A trapped particle with a non-parabolic dispersion

(a) A particle in three dimensions has the energy K + r², with ħ = 1 and K = 9p³ + 2p, where p is the size of its momentum. Enclose its lowest level, written E₀.
(b) As in (a), with K = 9p³ + 4p.
(c) As in (a), with K = 9p³ + 9p.

Bounds are rounded outwards (lower ones down, upper ones up). Gaps and percentages come from the rounded numbers as printed.

(a) In momentum space the trap acts as the kinetic energy and K as the potential. Renaming p as r gives H = −∇² + V. Here V = 9r³ + 2r. The ground state has no node, so work among radial states. Here ∇²ψ = ψ″ + 2ψ′/r, with weight r².

For real W(r), integrating ‖ψ′ + Wψ‖² by parts gives H = A†A + U, with A = d/dr + W and U = V + div W − W², where div W = W′ + 2W/r (it is enough to treat ψ that vanish near r = 0). As A†A ≥ 0, E₀ ≥ inf U, and a number lies under U if the difference can be written with no negative term.

With W = ar, U = 9r³ − a²r² + 2r + 3a, and inf U is largest near a = 3.26. For W = 10r/3,
  div W = 10 and W² = 100r²/9
  U = 9r³ − 100r²/9 + 2r + 10
  U − 9 = 9r³ − 100r²/9 + 2r + 1 = (r − 3/4)²(9r + 7/18) + 2(r − 5/8)² + r/48 ≥ 0
so E₀ ≥ 9.

With W = kr + b + a/r, U = 9r³ − k²r² + (2 − 2bk)r − 2ak − b² + 3k + (2b − 2ab)/r + (a − a²)/r², and inf U is largest near a = 0.0714, b = −0.359 and k = 3.71. For W = 19r/5 − 2/5 + 2/(25r),
  div W = 57/5 − 4/(5r) + 2/(25r²) and W² = 361r²/25 − 76r/25 + 96/125 − 8/(125r) + 4/(625r²)
  U = 9r³ − 361r²/25 + 126r/25 + 1329/125 − 92/(125r) + 46/(625r²)
  r²(U − 147/16) = 9r⁵ − 361r⁴/25 + 126r³/25 + 2889r²/2000 − 92r/125 + 46/625 = (r − 4/5)²[9r(r − 1/4)² + (3249/736)(r − 46/285)² + 197r²/29440] + 249r⁴/6400 + 13r³/800 ≥ 0
so E₀ ≥ 147/16 > 9.18.

Upper bound. The mean energy of any trial state is at least E₀. The state ψ = e^(−a²r²/2) has ⟨rⁿ⁺²⟩/⟨rⁿ⟩ = (n + 3)/(2a²) and ⟨r⟩ = 2/(√π·a), and kinetic energy 3a²/2. So ⟨H⟩ = 3a²/2 + 36/(√π·a³) + 4/(√π·a), which has a minimum near a = 1.87, and a = 15/8 gives E₀ ≤ 675/128 + 2048/(375√π) + 32/(15√π) < 9.56.

So 9.18 ≤ E₀ ≤ 9.56, a gap of 4.0% of the zero-point energy. Numerically (uncertified) E₀ ≈ 9.541. On the same scale the lower bounds 9.00 and 9.18 miss it by 5.7% and 3.8%, and the upper by 0.20%.

(b) Here V = 9r³ + 4r.

With W = ar, U = 9r³ − a²r² + 4r + 3a, and inf U is largest near a = 3.46. For W = 7r/2,
  div W = 21/2 and W² = 49r²/4
  U = 9r³ − 49r²/4 + 4r + 21/2
  U − 83/8 = 9r³ − 49r²/4 + 4r + 1/8 = 9r(r − 7/10)² + (7/20)(r − 41/70)² + 69/14000 ≥ 0
so E₀ ≥ 83/8 = 10.375.

Upper bound. The state ψ = e^(−a²r²/2) has ⟨rⁿ⁺²⟩/⟨rⁿ⟩ = (n + 3)/(2a²) and ⟨r⟩ = 2/(√π·a), and kinetic energy 3a²/2. So ⟨H⟩ = 3a²/2 + 36/(√π·a³) + 8/(√π·a), which has a minimum near a = 1.92, and a = 19/10 gives E₀ ≤ 1083/200 + 36000/(6859√π) + 80/(19√π) < 10.752.

So 10.375 ≤ E₀ ≤ 10.752, a gap of 3.5% of the zero-point energy. Numerically (uncertified) E₀ ≈ 10.7398. On the same scale the lower bound misses it by 3.4%, and the upper by 0.11%.

(c) Here V = 9r³ + 9r.

With W = ar, U = 9r³ − a²r² + 9r + 3a, and inf U is largest near a = 4.24. For W = 21r/5,
  div W = 63/5 and W² = 441r²/25
  U = 9r³ − 441r²/25 + 9r + 63/5
  U − 63/5 = 9r³ − 441r²/25 + 9r = 9r(r − 1)² + 9r²/25 ≥ 0
so E₀ ≥ 63/5 = 12.6.

With W = br + a, U = 9r³ − b²r² + (9 − 2ab)r + 3b − a² + 2a/r, and inf U is largest near a = 0.0598 and b = 3.90. For W = 39r/10 + 3/50,
  div W = 117/10 + 3/(25r) and W² = 1521r²/100 + 117r/250 + 9/2500
  U = 9r³ − 1521r²/100 + 2133r/250 + 29241/2500 + 3/(25r)
  r(U − 215/16) = 9r⁴ − 1521r³/100 + 2133r²/250 − 17411r/10000 + 3/25 = (r − 1/6)²[9(r − 407/600)² + 2831/40000] + 31r/15000 + 3/1000 ≥ 0
so E₀ ≥ 215/16 > 13.437.

Upper bound. The state ψ = e^(−a²r²/2) has ⟨rⁿ⁺²⟩/⟨rⁿ⟩ = (n + 3)/(2a²) and ⟨r⟩ = 2/(√π·a), and kinetic energy 3a²/2. So ⟨H⟩ = 3a²/2 + 36/(√π·a³) + 18/(√π·a), which has a minimum near a = 2.03, and a = 51/25 gives E₀ ≤ 7803/1250 + 62500/(14739√π) + 150/(17√π) < 13.613.

So 13.437 ≤ E₀ ≤ 13.613, a gap of 1.3% of the zero-point energy. Numerically (uncertified) E₀ ≈ 13.6102. On the same scale the lower bounds 12.600 and 13.437 miss it by 7.4% and 1.3%, and the upper by 0.021%.